How much charge puts FB¹³⁺'s 4fφ level at −4.5?

An electron in ℝ³ has H = −½Δ − λ(9/r_A + 5/r_B) in atomic units, with A and B fixed 1 apart. 4fφ is the lowest level with axial angular momentum 3. We enclose the coupling λ at which its energy is −4.5.

Bounds are rounded outwards (lower ones down, upper ones up), and the denominator ⟨P·WP⟩ is rounded down. Gaps come from the printed bounds.

Put ξ = r_A+r_B, η = r_B−r_A and ψ = (x+iy)³e^(−1.5ξ)P(ξ,η), with AB along z. Times 2r_Ar_B, the equation becomes LP = λWP, with W = 14ξ + 4η ≥ 10 and
LP = −(ξ²−1)(P_ξξ − 3P_ξ) − 8ξ(P_ξ − 1.5P) − (1−η²)(P_ηη − 2.25P) + 8ηP_η.
L is symmetric for the weight [(ξ²−1)(1−η²)]³e^(−3ξ), under which ξ and η are independent, with ⟨ξ⟩ = 392/141, ⟨ξ²⟩ = 3559/423, ⟨ξ³⟩ = 3904/141, ⟨ξ⁴⟩ = 41815/423, ⟨η²⟩ = 1/9, ⟨η⁴⟩ = 1/33, ⟨η⁶⟩ = 5/429 and ⟨η⁸⟩ = 7/1287.

λ is the lowest eigenvalue of this problem, and Temple's bound needs a floor ρ under the second. The values of 1/λ are the eigenvalues of the attraction relative to −½Δ + 4.5. For one charge Z they are (1/3)Z times 1/4 (once), 1/5, 1/6, …, from hydrogen's levels at m = 3. By Weyl's inequality, the sum's second is at most A's second plus B's first. So 1/λ₂ ≤ (3)(1/5) + (5/3)(1/4), and ρ = 60/61 will do. Adding the two top ones already gives λ ≥ 6/7.

L acts as
L(1) = 2.25 + 12ξ − 2.25η²,
L(η) = 10.25η + 12ξη − 2.25η³,
L(ξ) = −3 − 5.75ξ + 15ξ² − 2.25ξη²,
L(η²) = −2 + 20.25η² + 12ξη² − 2.25η⁴,
so P = 14 + ξ + 7η + 3η² has LP = 22.5 + 162.25ξ + 71.75η + 15ξ² + 84ξη + 29.25η² + 33.75ξη² − 15.75η³ − 6.75η⁴ and WP = 196ξ + 56η + 14ξ² + 102ξη + 28η² + 42ξη² + 12η³.
Then ⟨P·LP⟩/⟨P·WP⟩ ≈ 10913.56/12088.33, the mean, is between 0.90281 and 0.90282, so λ ≤ 0.90282. The residual f = LP − 0.9WP is
22.5 − 14.15ξ + 21.35η + 2.4ξ² − 7.8ξη + 4.05η² − 4.05ξη² − 26.55η³ − 6.75η⁴.
Averaged over η, f² is about 541.912 − 688.759ξ + 329.393ξ² − 70.0800ξ³ + 5.76000ξ⁴, and its exact coefficients give ⟨f²⟩ ≤ 27.6. The variance is at most ⟨f²/W⟩/⟨P·WP⟩, and W ≥ 10 puts that under 27.6/(10×12088.33) ≤ 0.000229. Temple's bound, mean − variance/(ρ − mean), is λ ≥ 0.90281 − 0.000229/(60/61 − 0.90282) ≥ 0.8999.

Goerisch's device recovers what W ≥ 10 wastes: for any polynomial w, ⟨f²/W⟩ ≤ 2⟨fw⟩ − ⟨Ww²⟩ + ⟨(f−Ww)²⟩/10. From 2.76 at w = 0, the best w of degrees (0,1) in ξ and η gives 1.55 (λ ≥ 0.90122), (1,2) gives 1.22 (λ ≥ 0.90156), (1,4) gives 1.06 (λ ≥ 0.90172), (2,6) gives 0.709 (λ ≥ 0.90208) and (4,8) gives 0.637 (λ ≥ 0.90215).

At w = 0, dropping any term but the 14 from 14 + ξ + 7η + 3η² leaves [0.854, 0.908] without 7η, [0.8945, 0.9034] without ξ and [0.8933, 0.9032] without 3η².

Lehmann's method maximizes Temple's bound over all P of given degrees in ξ and η, still with ρ = 60/61. The small w has the same degrees as P, and the large w, which the gap refers to, one more in ξ and two more in η. Each row raises whichever degree turns out to help more.
degrees | λ ≥ (small w) | λ ≥ (large w) | λ ≤ | gap/λ | time
(0,0) | 0.845 | 0.888 | 0.909 | 2.3% | 1 ms
(0,1) | 0.8878 | 0.8982 | 0.9038 | 0.62% | 2 ms
(1,1) | 0.8961 | 0.9007 | 0.9031 | 0.27% | 4 ms
(1,2) | 0.90183 | 0.90235 | 0.90269 | 0.038% | 7 ms
(2,2) | 0.90227 | 0.90253 | 0.90267 | 0.016% | 20 ms
(2,3) | 0.902572 | 0.902618 | 0.902652 | 0.0038% | 20 ms
(3,3) | 0.9026281 | 0.9026418 | 0.9026501 | 0.00092% | 40 ms
(4,3) | 0.9026369 | 0.9026457 | 0.9026499 | 0.00047% | 70 ms
(4,4) | 0.9026473 | 0.9026485 | 0.9026497 | 0.00013% | 0.1 s

By scaling, charges 9 and 5 at the distance λ have the energy (−4.5)/λ². By the virial theorem, distance times energy falls as they part, so FB¹³⁺ at 1 has 4fφ below (−4.5)/0.90265 ≤ −4.985.